Gap of a valence-bond solid of spins 3 and 2

An infinite chain repeats the sites A, B, C, of spins 3, 2, 3. H = Σhᵢ has P(4) + 2P(5) on AB, P(4) + 2P(5) on BC and P(3) + 2P(4) + 3P(5) + 4P(6) on CA, where P(J) projects two neighbours on total spin J. Bound the bulk gap Δ.

All bounds are rounded outwards (lower ones down, upper ones up). The percentage width comes from the printed bounds, as does the percentage after “at least”, which is rounded down.

The ground state Ω has n = 2, 2, 4 spin-½ singlets on AB, BC, CA, which caps J at 3, 3, 2, and is unique by the AKLT argument. With x = Sᵢ·Sᵢ₊₁:
AB, BC: J = 1, 2, 3, 4, 5 has x = −8, −6, −3, 1, 6, so h = −(x + 8)(x + 6)(x + 3)(2x − 17)/3780
CA: J = 0, 1, 2, 3, 4, 5, 6 has x = −12, −11, −9, −6, −2, 3, 9, so h = −(x + 12)(x + 11)(x + 9)(5x³ − 63x² + 226x − 840)/498960

Upper bounds. The single mode ΣuᵢSᵢᶻΩ is orthogonal to Ω. Sᵢᶻ raises a bond's total spin J by at most 1, so the bond costs K|uᵢ − uᵢ₊₁|², with K the product of the top J's probability, the mean squared matrix element and the first penalty. Correlations are ⟨SᵢᶻSⱼᶻ⟩ = (Sᵢ+1)(Sⱼ+1)/3 times −n/(n+2) for each bond between.
bond | J: probability | squared element | K | −n/(n+2)
AB | 1: 9/25, 2: 2/5, 3: 6/25 | 3 → 4: 25/28 | 3/14 | −1/2
BC | 1: 9/25, 2: 2/5, 3: 6/25 | 3 → 4: 25/28 | 3/14 | −1/2
CA | 0: 5/21, 1: 10/21, 2: 2/7 | 2 → 3: 2 | 4/7 | −2/3
For uᵢ = (−1)ⁱ a cell has energy 4 and squared norm 216/5, so Δ ≤ 5/54. Multiplying uᵢ by 1, 2, 1 on A, B, C changes these to 43/7 and 344/5, so Δ ≤ 5/56. Optimizing a plane wave that alters Ω's matrix-product tensors on 1, 2 sites (28, 150 parameters, 0.05 s) gives Δ ≤ 5/56, 0.0637 at a phase per cell of π. On 1 site, waves with Sᶻ = 0, 1, 2 give 5/56, 5/56, 0.276.

On three sites the penalized spins of the two bonds overlap by 6j symbols. The lowest sectors of h₁ + h₂ with several states in which both bonds can be penalized:
sites | total spin | bond spins | overlaps | least nonzero level
ABC | 2 | 4,5 × 4,5 | [[41/140,√11/70], [√11/70,1/210]] | (2940E² − 7931E + 4125)(2940E² − 9709E + 7625) = 0, E = 0.7037
ABC | 3 | 4,5 × 4,5 | [[1/2,1/7], [1/7,1/42]] | (294E² − 721E + 275)(294E² − 1043E + 891) = 0, E = 0.4724
ABC | 4 | 4,5 × 4,5 | [[9/14,√39/21], [√39/21,1/14]] | (294E² − 651E + 143)(294E² − 1113E + 983) = 0, E = (93 − √5217)/84
ABC | 5 | 4,5 × 4,5 | [[17/28,1/2], [1/2,1/6]] | (84E² − 173E + 13)(84E² − 331E + 273) = 0, E = 0.07811
BCA | 1 | 4 × 3 | [[1/√14]] | 14E² − 28E + 13 = 0, E = (14 − √14)/14
BCA | 2 | 4,5 × 3,4 | [[2√105/35,√55/35], [√1155/210,√5/70]] | 10290E⁴ − 61740E³ + 128737E² − 104895E + 24090 = 0, E = 0.3690
BCA | 3 | 4,5 × 3,4,5 | [[√77/14,1/2,1/7], [√77/21,1/7,1/42]] | 0.09678
BCA | 4 | 4,5 × 3,4,5,6 | [[√1155/210,69√55/770,4√105/105,√(13/2310)], [√5005/105,3√2145/385,√455/210,1/√6930]] | 0.6645
CAB has the same least levels as BCA.
Over all sectors, listed or not, the nonzero levels are at least 0.0781 on ABC; 0.0967 on BCA and CAB. As H² ≥ Σ(hᵢ + hᵢ₊₁)² − Σhᵢ², and h² is at most its largest weight times h, H² ≥ γH holds with γ, set by CA, equal to 0.0967 + 0.0967 − 4, which is not positive.

Lower bounds. Let εₘ be the least nonzero level of m consecutive terms with open ends. Terms more than 1 apart commute, so their products are ≥ 0, and ‖h‖ ≤ 4. Squaring the block and adding its translates, as Knabe did, then gives Δ ≥ (mεₘ − 4)/(m − 1), which no length below makes positive. More flexibly, a semidefinite program makes Σᵢⱼhᵢhⱼ/(m − |i − j|) − γΣhᵢ/m + Y⊗1 − 1⊗Y ≥ 0 on the block, where Y acts on the excited states of m − 1 terms, within each total spin. Over all translates Y cancels and only distant products are missing, so H² ≥ γH and Δ ≥ γ.
m | largest matrix | εₘ ≥ | its total spin and sites | unknowns in Y | γ | seconds
2 | 5 | 0.0781 | 5, ABC | 8 | fails (≈ −1.0) | 0.06
3 | 27 | 0.0795 | 2, ABCA | 179 | fails (≈ −0.087) | 0.3
4 | 150 | 0.0749 | 4, ABCAB | 4742 | 0.0503 | 26

What mattered at m = 4. Each version of that inequality is limited by a worst block state (uncertified), whose products at distance 0, 1, … add up to about the best γ, in units of its energy. With Y = 0 it has 17, 33, 33, 17% of its energy on successive terms (averaged over degenerate states), whereas Y forces equal shares, on average over where the block starts.
version | % of its energy in the leading parts of h | products by distance | γ
Y = 0 | CA(3): 30, AB(4): 29, BC(4): 29, CA(4): 5, the rest: 7 | 1.118, −1.516, 0.209, 0.003 | none
no products beyond distance 1 | AB(4): 27, BC(4): 27, CA(3): 26, CA(4): 8, the rest: 12 | 1.200, −1.543 | none
full | CA(3): 31, AB(4): 30, BC(4): 30, CA(4): 4, the rest: 5 | 1.0930, −1.2438, 0.1972, 0.0038 | 0.0503

So 0.0503 ≤ Δ ≤ 0.0637, a width of 21% of the upper bound. The bound from the best explicit u above is too high by at least 40%.